A correlation in the Ising antiferromagnet in a field on the bilayer kagome lattice

The infinite bilayer kagome lattice has sites A to F in each cell (x,y). The bonds are A–B, A–C, A–C(−1,0), A–E, A–E(0,−1), B–D, B–D(−1,0), B–F, B–F(0,−1), C–D, C–E, C–E(1,−1), D–F, D–F(1,−1), E–F and their translates, where a bare letter means cell 0. Each site has a spin + or −, and δᵢⱼ is 1 for equal spins and 0 otherwise, while uᵢ is 1 for + and 0 for −. The Boltzmann weight has a factor (3/4)^δᵢⱼ for each bond and (5/2)^uᵢ for each site. Up to a shift of the energy's zero, that is H = −ΣJσᵢσⱼ − hΣσᵢ with βJ = −0.144 and βh = 0.458. Bound ⟨δᵢⱼ⟩ on sites A and E(0,−1), averaged over the lattice's symmetries, in any periodic Gibbs state.

Bounds are rounded outwards (lower ones down, upper ones up), and the gaps between them come from the printed numbers.

Averaging over lattice symmetries keeps a state Gibbs. In a Gibbs state any finite set of free sites has Boltzmann probabilities given its boundary (the Dobrushin–Lanford–Ruelle equations), but the boundary's distribution is unknown. So any quantity's average lies between its least and greatest conditional mean, and terms that average to zero by symmetry may be added to it first. The tables give these conditional means, with one boundary state for each distinct row of means, and in each ⟨X⟩ is the wanted average.

Let site 0 = A be free, with the boundary 1 = B, 2 = C, 3 = C(−1,0), 4 = E, 5 = E(0,−1). Take X = (δ₀₂ + δ₀₃ + δ₀₄ + δ₀₅)/4, Y = (δ₂₄ + δ₃₅)/2, V = u₀ and W = (u₂ + u₃ + u₄ + u₅)/4. By symmetry ⟨X⟩ = ⟨Y⟩ and ⟨V⟩ = ⟨W⟩.
boundary | odds +:− | X | Y | V | W | X − (3/14)(X − Y) + (5/34)(V − W) | X + (1/5)(V − W)
+++++ | 1215:2048 | 0.37236 | 1 | 0.37236 | 1 | 0.41455 | 0.247
++++− | 135:128 | 0.5067 | 1/2 | 135/263 | 3/4 | 0.470 | 0.459
+++−− | 15:8 | 1/2 | 0 | 15/23 | 1/2 | 0.415 | 0.530
++−+− | 15:8 | 1/2 | 1 | 15/23 | 1/2 | 0.630 | 0.530
++−−− | 10:3 | 19/52 | 1/2 | 10/13 | 1/4 | 0.471 | 0.469
+−−−− | 160:27 | 27/187 | 1 | 160/187 | 0 | 0.454 | 0.316
−++++ | 135:128 | 135/263 | 1 | 135/263 | 1 | 0.546 | 0.416
−+++− | 15:8 | 53/92 | 1/2 | 15/23 | 3/4 | 0.545 | 64/115
−++−− | 10:3 | 1/2 | 0 | 10/13 | 1/2 | 0.432 | 0.554
−+−+− | 10:3 | 1/2 | 1 | 10/13 | 1/2 | 0.647 | 0.554
−+−−− | 160:27 | 241/748 | 1/2 | 160/187 | 1/4 | 0.449 | 0.443
−−−−− | 2560:243 | 0.0867 | 1 | 0.9133 | 0 | 0.417 | 0.269
X − (3/14)(X − Y) + (5/34)(V − W) is least at +++++, so ⟨X⟩ ≥ 0.4145. X + (1/5)(V − W) is greatest at −+++−, so ⟨X⟩ ≤ 64/115.

Let sites 0 = A and 1 = B be free, with the boundary 2 = C, 3 = C(−1,0), 4 = E, 5 = E(0,−1), 6 = D, 7 = D(−1,0), 8 = F, 9 = F(0,−1). Take X = (δ₀₂ + δ₀₃ + δ₀₄ + δ₀₅ + δ₁₆ + δ₁₇ + δ₁₈ + δ₁₉)/8, Y = (δ₂₄ + δ₃₅ + δ₆₈ + δ₇₉)/4, V = (u₀ + u₁)/2 and W = (u₂ + u₃ + u₄ + u₅ + u₆ + u₇ + u₈ + u₉)/8. By symmetry ⟨X⟩ = ⟨Y⟩ and ⟨V⟩ = ⟨W⟩.
boundary | X | Y | V | W | X − (4/19)(X − Y) + (3/16)(V − W) | X + (1/10)(V − W)
++++++++ | 0.450 | 1 | 0.450 | 1 | 0.463 | 0.395
+++++++− | 0.488 | 3/4 | 0.511 | 7/8 | 0.475 | 0.452
++++++−− | 0.4558 | 1/2 | 0.5664 | 3/4 | 0.431 | 0.437
+++++−+− | 0.4558 | 1 | 0.5664 | 3/4 | 0.536 | 0.437
+++++−−− | 0.3685 | 3/4 | 0.6094 | 5/8 | 0.446 | 0.367
++++−−−− | 0.2484 | 1 | 0.6393 | 1/2 | 0.433 | 0.262
+++−+++− | 0.5363 | 1/2 | 0.5727 | 3/4 | 0.495 | 0.5186
+++−++−− | 0.514 | 1/4 | 0.629 | 5/8 | 0.459 | 0.514
+++−+−+− | 0.514 | 3/4 | 0.629 | 5/8 | 0.564 | 0.514
+++−+−−− | 0.433 | 1/2 | 0.674 | 1/2 | 0.480 | 0.450
+++−−−−− | 0.316 | 3/4 | 0.706 | 3/8 | 0.469 | 0.349
++−−++−− | 1/2 | 0 | 115/167 | 1/2 | 0.4301 | 1733/3340
++−−+−+− | 1/2 | 1/2 | 115/167 | 1/2 | 0.535 | 1733/3340
++−−+−−− | 0.42569 | 1/4 | 425/577 | 3/8 | 0.456 | 0.462
++−−−−−− | 0.313 | 1/2 | 0.771 | 1/4 | 0.450 | 0.365
+−+−+−+− | 1/2 | 1 | 115/167 | 1/2 | 0.641 | 1733/3340
+−+−+−−− | 0.426 | 3/4 | 425/577 | 3/8 | 0.562 | 0.462
+−+−−−−− | 0.313 | 1 | 0.771 | 1/4 | 0.555 | 0.365
+−−−+−−− | 0.356 | 1/2 | 0.788 | 1/4 | 0.487 | 0.410
+−−−−−−− | 0.246 | 3/4 | 0.824 | 1/8 | 0.483 | 0.316
−−−−−−−− | 0.137 | 1 | 0.863 | 0 | 0.480 | 0.223
X − (4/19)(X − Y) + (3/16)(V − W) is least at ++−−++−−, so ⟨X⟩ ≥ 0.4301. X + (1/10)(V − W) is greatest at ++−−++−−, ++−−+−+− and +−+−+−+−, so ⟨X⟩ ≤ 1733/3340.

Let sites 0 = C(−1,0) and 1 = A be free, with the boundary 2 = A(−1,0), 3 = D(−1,0), 4 = E(−1,0), 5 = E(0,−1), 6 = B, 7 = C, 8 = E. Take X = δ₀₁, Y = (u₀ + u₁)/2, V = (u₂ + u₃ + u₄ + u₅ + u₆ + u₇ + u₈)/7 and W = (δ₀₅ + δ₁₅)/2. By symmetry ⟨Y⟩ = ⟨V⟩ and ⟨X⟩ = ⟨W⟩.
boundary | X | Y | V | W | X − (1/62)(Y − V) − (4/17)(X − W) | X − (7/39)(Y − V) − (4/41)(X − W)
+++++++ | 0.4353 | 0.4499 | 1 | 0.4499 | 0.448 | 0.535
++++++− | 0.419 | 0.511 | 6/7 | 0.511 | 0.446 | 0.490
+++++−− | 0.4043 | 0.5664 | 5/7 | 0.5664 | 0.445 | 0.447
++++−−− | 0.393 | 0.609 | 4/7 | 0.609 | 0.443 | 0.407
+++−+++ | 0.443 | 0.573 | 6/7 | 0.427 | 0.444 | 0.492
+++−++− | 0.4644 | 0.6294 | 5/7 | 0.3706 | 0.444 | 0.470
+++−+−− | 0.4817 | 0.6744 | 4/7 | 0.3256 | 0.443 | 0.448
+++−−−− | 0.49391 | 0.70617 | 3/7 | 0.29383 | 0.44235 | 0.425
++−+++− | 0.4426 | 0.5727 | 5/7 | 0.5727 | 0.475 | 0.481
++−++−− | 0.464 | 0.629 | 4/7 | 0.629 | 0.502 | 0.470
++−+−−− | 0.4817 | 0.6744 | 3/7 | 0.6744 | 0.523 | 0.456
++−−++− | 87/167 | 115/167 | 4/7 | 52/167 | 0.470 | 0.479
++−−+−− | 327/577 | 425/577 | 3/7 | 152/577 | 0.490 | 0.482
++−−−−− | 0.599 | 0.771 | 2/7 | 0.229 | 0.504 | 0.476
+−−++−− | 87/167 | 115/167 | 3/7 | 115/167 | 0.556 | 0.491
+−−+−−− | 327/577 | 425/577 | 2/7 | 425/577 | 0.599 | 0.502
+−−−+−− | 0.637 | 0.788 | 2/7 | 0.212 | 0.529 | 0.505
+−−−−−− | 0.687 | 0.824 | 1/7 | 0.176 | 0.556 | 0.515
−−−+−−− | 0.6365 | 0.7876 | 1/7 | 0.7876 | 0.662 | 0.5355
−−−−−−− | 0.75065 | 0.86349 | 0 | 0.13651 | 0.592 | 0.53575
X − (1/62)(Y − V) − (4/17)(X − W) is least at +++−−−−, so ⟨X⟩ ≥ 0.4423. X − (7/39)(Y − V) − (4/41)(X − W) is greatest at −−−−−−−, so ⟨X⟩ ≤ 0.5358.

Using every such identity gives a linear program for the boundary states' probabilities. Each row below adds one set of free sites, which replaces any that it contains. Gaps are relative to |⟨δᵢⱼ⟩ − 1/2|, the distance from random states, which is 0.0236 at the last row's midpoint.
region added | unknowns | ⟨δᵢⱼ⟩ ≥ | ⟨δᵢⱼ⟩ ≤ | gap | time
each single site | 14 | 0.420 | 0.530 | 466% | <0.01 s
C(−1,0), A | 72 | 0.463 | 0.493 | 127% | 0.02 s
A, B | 118 | 0.465 | 0.493 | 119% | 0.03 s
E(0,−1), C(−1,0), A | 150 | 0.469 | 0.493 | 102% | 0.04 s
A, C, A(1,0) | 422 | 0.470 | 0.486 | 68% | 0.2 s
E(0,−1), C(−1,0), A, B | 800 | 0.4724 | 0.4824 | 42% | 1 s
E(0,−1), C(−1,0), D(−1,0), A, B | 1,328 | 0.4726 | 0.4822 | 41% | 7 s
C(0,−1), E(0,−1), A(1,−1), E(1,−1), A, C | 1,742 | 0.4742 | 0.4786 | 19% | 18 s

In row 4, the range is [0.438, 0.660] from one region and its own symmetries alone, [0.453, 0.523] with identities between single sites and [0.468, 0.493] with those between pairs. The largest shifts, in total variation, that each neighbour alone can cause in a site's distribution sum to as much as 5×0.141 = 0.705, so Dobrushin's criterion proves the Gibbs state unique. With the weight (3/4)^(δᵢⱼ) changed to w^(δᵢⱼ), row 4 gives [0.355, 0.438] at w = 2/5, [0.408, 0.462] at w = 3/5, [0.507, 0.519] at w = 5/6 and [0.544, 0.548] at w = 10/11.